Limits on short-range order in an alloy on the hcp lattice

The infinite hcp lattice consists of the integer points (x, y, z) with x − y ≡ 0 mod 3 for even z and x − y ≡ 1 mod 3 for odd z, with metric R² = x² + xy + y² + 2z². A fraction θ of the sites hold solute atoms (n = 1), and the rest host atoms (n = 0). Each symmetry class of pairs has a mean P = ⟨nᵢnⱼ⟩ and a Warren–Cowley parameter α = (P − θ²)/(θ − θ²).

class | R² | example | pairs per site
1 | 3 | (0,0,0) to (1,1,0), Δz = 0 | 3
1′ | 3 | (0,0,0) to (1,0,1), Δz = ±1 | 3
4 | 9 | (0,0,0) to (2,1,1), Δz = ±1 | 6
4′ | 9 | (0,0,0) to (3,0,0), Δz = 0 | 3

Bound α₄′ from both sides, over all arrangements with (θ, α₁, α₁′, α₄) = (1/2, −0.3, −0.35, 0.25), (1/3, 0.25, −0.5, 0.2), (1/4, 0.6, −0.3, 0.05) or (1/2, 0.35, −0.4, −0.5).

An inequality that holds in every state of a small cluster can be averaged over all the cluster's symmetry images. That makes it a linear constraint on the moments (θ, P₁, P₁′, P₄, P₄′) in any configuration, periodic or not. Below, a, b, c, … are the values on a cluster's sites, in order, and brackets give the classes of their pairs. Coexisting domains of periodic structures attain any weighted mean of their moments.

For (1/2, −0.3, −0.35, 0.25), P = (1 + α)/4.
On the equilateral triangle a (0,0,0), b (1,1,0), c (−1,2,0) [all pairs in class 1], the integer N = a+b+c has ⟨N⟩ = 3θ and ⟨N²⟩ = 3θ + 6P₁, so (N−1)(N−2) ≥ 0 gives L₁ = 1 − 3θ + 3P₁ ≥ 0.
P₁ = (3θ + L₁ − 1)/3 ≥ 1/6, so α₁ ≥ −1/3. Let I be solute atoms only where x ≡ 0 mod 3 (6-site cell, space group Cmcm), with moments (1/3, 0, 1/9, 1/9, 1/3). Let II be host atoms only where x + y ≡ 0 mod 3 (6-site cell, space group Cmcm), with moments (2/3, 1/3, 4/9, 4/9, 2/3). The mixture (1/2) I + (1/2) II attains it.
On (0,0,0), (1,1,0) [in class 1], L₂ = ⟨a(1−b)⟩ = θ − P₁ ≥ 0.
P₁ = θ − L₂ ≤ 1/2, so α₁ ≤ 1. Let III be the pure host, with moments (0, 0, 0, 0, 0). Let IV be the pure solute, with moments (1, 1, 1, 1, 1). The mixture (1/2) III + (1/2) IV attains it.

Now fix α₁ = −0.3, so that P₁ = 7/40.
On the equilateral triangle a (0,0,0), b (1,1,0), c (1,0,1) [ab in class 1; ac, bc in 1′], (a+b+c−1)(a+b+c−2) ≥ 0 gives L₃ = 1 − 3θ + P₁ + 2P₁′ ≥ 0.
P₁′ = (3θ + L₃ − 1 − P₁)/2 ≥ 13/80, so α₁′ ≥ −7/20. Let V be solute atoms only where x + y ≡ 0 mod 2 (4-site cell, B19 order), with moments (1/2, 1/6, 1/6, 1/6, 1/6). Let VI be solute atoms only where z ≡ 1 mod 2 (2-site cell, space group P-6m2), with moments (1/2, 1/2, 0, 0, 1/2). The mixture (39/40) V + (1/40) VI attains it.
On the sites of L₃, (a+b−c)(a+b−c−1) ≥ 0 gives L₄ = θ + P₁ − 2P₁′ ≥ 0.
P₁′ = (θ + P₁ − L₄)/2 ≤ 27/80, so α₁′ ≤ 7/20. Let VII be solute atoms only where x + y + z ≡ 0 mod 2 (4-site cell, space group Pmmn), with moments (1/2, 1/6, 1/3, 1/3, 1/6). The mixture (1/80) III + (39/40) VII + (1/80) IV attains it.

Now fix α₁′ = −0.35, so that P₁ = 7/40 and P₁′ = 13/80.
On (0,0,0), (−1,2,0), (2,1,1) [ab in 1; ac, bc in 4], (a+b+c−1)(a+b+c−2) ≥ 0 gives L₅ = 1 − 3θ + P₁ + 2P₄ ≥ 0.
P₄ = (3θ + L₅ − 1 − P₁)/2 ≥ 13/80, so α₄ ≥ −7/20. The mixture (39/40) V + (1/40) VI attains it.
On the sites of L₅, (a+b−c)(a+b−c−1) ≥ 0 gives L₆ = θ + P₁ − 2P₄ ≥ 0.
P₄ = (θ + P₁ − L₆)/2 ≤ 27/80, so α₄ ≤ 7/20. Let VIII be solute atoms only where y + 2z ≡ 0, 1 mod 4 (8-site cell, space group Pnma), with moments (1/2, 1/6, 1/6, 1/3, 1/3). Let IX be solute atoms only where 2x − 4y + 7z ≡ 0, 1, 3, 7, 8, 10, 13 mod 14 (14-site cell, space group P-6), with moments (1/2, 3/14, 1/7, 5/14, 3/14). The mixture (33/40) VIII + (7/40) IX attains it.

Now fix α₄ = 0.25, so that P₁ = 7/40, P₁′ = 13/80 and P₄ = 5/16.
On a (2,−1,0), b (0,0,0), c (3,0,0), d (1,1,0), e (1,0,1), f (2,1,1), g (0,2,1), add these lines, whose means follow the arrows:
  −3(a + b) − 4(c + d + e) → −18θ
  3ab + 2(ac + cd) + ad + bd + fg → 10P₁
  2(ae + be + de) + df + dg → 8P₁′
  −(ag + bf) → −2P₄
  2bc → 2P₄′
  2ce − (af + bg) → 0, in a further class 2, with R² = 6
Over 2⁷ states the least sum is −6, so L₇ = 3 − 9θ + 5P₁ + 4P₁′ − P₄ + P₄′ ≥ 0.
P₄′ = 9θ + P₄ + L₇ − 3 − 5P₁ − 4P₁′ ≥ 23/80, so α₄′ ≥ 3/20. The mixture (3/20) V + (27/40) VIII + (7/40) IX attains it.
On a (0,0,0), b (1,1,0), c (−1,2,0), d (0,3,0), e (1,0,1), f (0,2,1), add:
  a − 2(b + c + d + e + f) → −9θ
  bc + bd + cd + ef → 4P₁
  2df + be + bf + cf → 5P₁′
  de → P₄
  −ad → −P₄′
  ce − af → 0, in class 2
Over 2⁶ states the least sum is −3, so L₈ = 3 − 9θ + 4P₁ + 5P₁′ + P₄ − P₄′ ≥ 0.
P₄′ = 3 − 9θ + 4P₁ + 5P₁′ + P₄ − L₈ ≤ 13/40, so α₄′ ≤ 3/10. The mixture (3/40) V + (9/10) VIII + (1/40) VI attains it. These bounds on α₄′ span 7.5% of a lone pair's range, −1 to 1. They rule out α₄′ = 0.

For (1/3, 0.25, −0.5, 0.2), P = (1 + 2α)/9, so P₁ = 1/6, P₁′ = 0 and P₄ = 7/45.
On the centred triangle a (0,0,0), b (3,0,0), c (1,1,0), d (0,3,0) [ac, bc, cd in 1; ab, ad, bd in 4′], N = a+b−c+d has ⟨N⟩ = 2θ and ⟨N²⟩ = 4θ − 6P₁ + 6P₄′, so N(N−1) ≥ 0 gives L₉ = θ − 3P₁ + 3P₄′ ≥ 0.
P₄′ = (3P₁ + L₉ − θ)/3 ≥ 1/18, so α₄′ ≥ −1/4. Let X be solute atoms only where 2x − 2y + 7z ≡ 0, 5, 6, 13 mod 14 (14-site cell, space group Cmcm), with moments (2/7, 4/21, 0, 0, 2/21). Let XI be solute atoms only where x − y ≡ 0, 4 mod 9 (6-site cell, space group Cmcm), with moments (1/3, 1/9, 0, 2/9, 0). Let XII be solute atoms only where 2x − 2y + 5z ≡ 0, 3, 4, 9 mod 10 (10-site cell, space group Cmcm), with moments (2/5, 4/15, 0, 2/15, 2/15). The mixture (1/20) III + (7/60) X + (1/2) XI + (1/3) XII attains it.
On a (0,0,0), b (1,1,0), c (−1,2,0), d (0,3,0), e (1,0,1), f (−1,1,1), g (2,1,1), k (0,2,1), add:
  3(d + g) → 6θ
  ac + ef − (bd + cd + eg + gk) → −2P₁
  3(ae + cf) + 2af + be + bg + ck + dk → 12P₁′
  −2(ag + cg + de + df) → −8P₄
  −2(ad + fg) → −4P₄′
Over 2⁸ states the least sum is 0, so L₁₀ = 3θ − P₁ + 6P₁′ − 4P₄ − 2P₄′ ≥ 0.
P₄′ = (3θ − P₁ + 6P₁′ − 4P₄ − L₁₀)/2 ≤ 19/180, so α₄′ ≤ −1/40. Let XIII be solute atoms only where x + y + 3z ≡ 0, 1 mod 6 (12-site cell, space group Pnma), with moments (1/3, 1/9, 0, 1/6, 1/9). The mixture (1/12) III + (1/5) XIII + (11/20) XI + (1/6) VI attains it. These bounds on α₄′ span 15% of a lone pair's range, −1/2 to 1. They rule out α₄′ = 0.

For (1/4, 0.6, −0.3, 0.05), P = (1 + 3α)/16, so P₁ = 7/40, P₁′ = 1/160 and P₄ = 23/320.
On (0,0,0), (3,0,0), (1,1,0) [ac, bc in 1; ab in 4′], (a+b−c)(a+b−c−1) ≥ 0 gives L₁₁ = θ − 2P₁ + P₄′ ≥ 0.
P₄′ = 2P₁ + L₁₁ − θ ≥ 1/10, so α₄′ ≥ 1/5. Let XIV be solute atoms only where x − y ≡ 0, 3, 7, 10 mod 12 (8-site cell, space group Pmma), with moments (1/2, 1/3, 1/12, 1/4, 1/6). The mixture (121/320) III + (63/640) X + (51/128) XII + (3/40) XIV + (1/20) VI attains it.
On a (2,−1,0), b (0,0,0), c (3,0,0), d (−1,2,0), e (2,2,0), f (0,3,0), g (3,−1,1), k (−1,1,1), l (1,3,1), add:
  a + b + c + d + e + f + g + k + l → 9θ
  ac + bd + ef − 2(ab + ce + df) → −3P₁
  2(ag + bk + cg + dk + el + fl) → 12P₁′
  −2(ak + bg + cl + dl + eg + fk) → −12P₄
  −(ad + ae + bc + bf + cf + de) → −6P₄′
  af + be + cd − (gk + gl + kl) → 0, in a further class 6, with R² = 12
Over 2⁹ states the least sum is 0, so L₁₂ = 3θ − P₁ + 4P₁′ − 4P₄ − 2P₄′ ≥ 0.
P₄′ = (3θ − P₁ + 4P₁′ − 4P₄ − L₁₂)/2 ≤ 5/32, so α₄′ ≤ 1/2. The mixture (13/32) III + (9/160) XIII + (9/40) XI + (3/80) VIII + (11/40) VI attains it. These bounds on α₄′ span 23% of a lone pair's range, −1/3 to 1. They rule out α₄′ = 0.

For (1/2, 0.35, −0.4, −0.5), P = (1 + α)/4, so P₁ = 27/80, P₁′ = 3/20 and P₄ = 1/8.
On a (1,0,−1), b (−1,1,−1), c (0,2,−1), d (1,−2,0), e (−1,−1,0), f (2,−1,0), g (0,0,0), k (3,0,0), l (−2,1,0), m (1,1,0), o (−1,2,0), p (2,2,0), r (−3,3,0), s (0,3,0), t (−2,4,0), u (1,0,1), v (−1,1,1), w (0,2,1), add:
  4(g + m + o) − (d + e + k + p + r + t) − 4(a + b + c + u + v + w) − 10(f + l + s) → −48θ
  −2(de + df + dg + eg + el + fk + km + kp + lr + mp + or + ot + ps + rt + st) − 3(fg + fm + gl + lo + ms + os) − 4(gm + go + mo) → −60P₁
  2(af + bl + cs + fu + lv + sw) → 12P₁′
  2(al + as + bf + bs + cf + cl + fv + fw + lu + lw + su + sv) + ae + ap + bd + bt + ck + cr + dv + eu + kw + pu + rw + tv → 36P₄
  6(fo + gs + lm) + 4(dl + ef + fp + ks + lt + rs) + 3(dm + eo + gk + gr + mt + op) → 60P₄′
  2(fl + fs + ls) − (do + em + gp + gt + ko + mr) → 0, in class 6
Over 2¹⁸ states the least sum is −24, so L₁₃ = 2 − 4θ − 5P₁ + P₁′ + 3P₄ + 5P₄′ ≥ 0.
P₄′ = (4θ + 5P₁ + L₁₃ − 2 − P₁′ − 3P₄)/5 ≥ 93/400, so α₄′ ≥ −7/100. Let XV be solute atoms only at (2,−1,0), (0,0,0), (4,1,0), (0,−1,1), (1,0,1), (2,1,1), (5,1,1), (0,2,1), (1,3,1), with periods (0,0,2), (3,3,0), (−3,6,0) (18-site cell, space group P-6m2), with moments (1/2, 5/18, 2/9, 1/9, 1/6). Let XVI be solute atoms only where x − y + 2z ≡ 0, 1 mod 4 (8-site cell, space group Pmmn), with moments (1/2, 1/3, 1/3, 1/6, 1/6). The mixture (207/400) XV + (6/25) XIV + (9/200) XVI + (79/400) VI attains it.
On (0,0,0), (0,3,0), (1,0,1) [ac in 1′; bc in 4; ab in 4′], (b+c−a)(b+c−a−1) ≥ 0 gives L₁₄ = θ − P₁′ + P₄ − P₄′ ≥ 0.
P₄′ = θ − P₁′ + P₄ − L₁₄ ≤ 19/40, so α₄′ ≤ 9/10. Let XVII be solute atoms only where y ≡ 0, 1 mod 4 (8-site cell, space group Pbcm), with moments (1/2, 1/6, 1/3, 1/6, 1/3). The mixture (3/16) I + (3/20) XVII + (1/2) VI + (3/20) II + (1/80) IV attains it. These bounds on α₄′ span 49% of a lone pair's range, −1 to 1.

The searches whose results were kept took 3 s.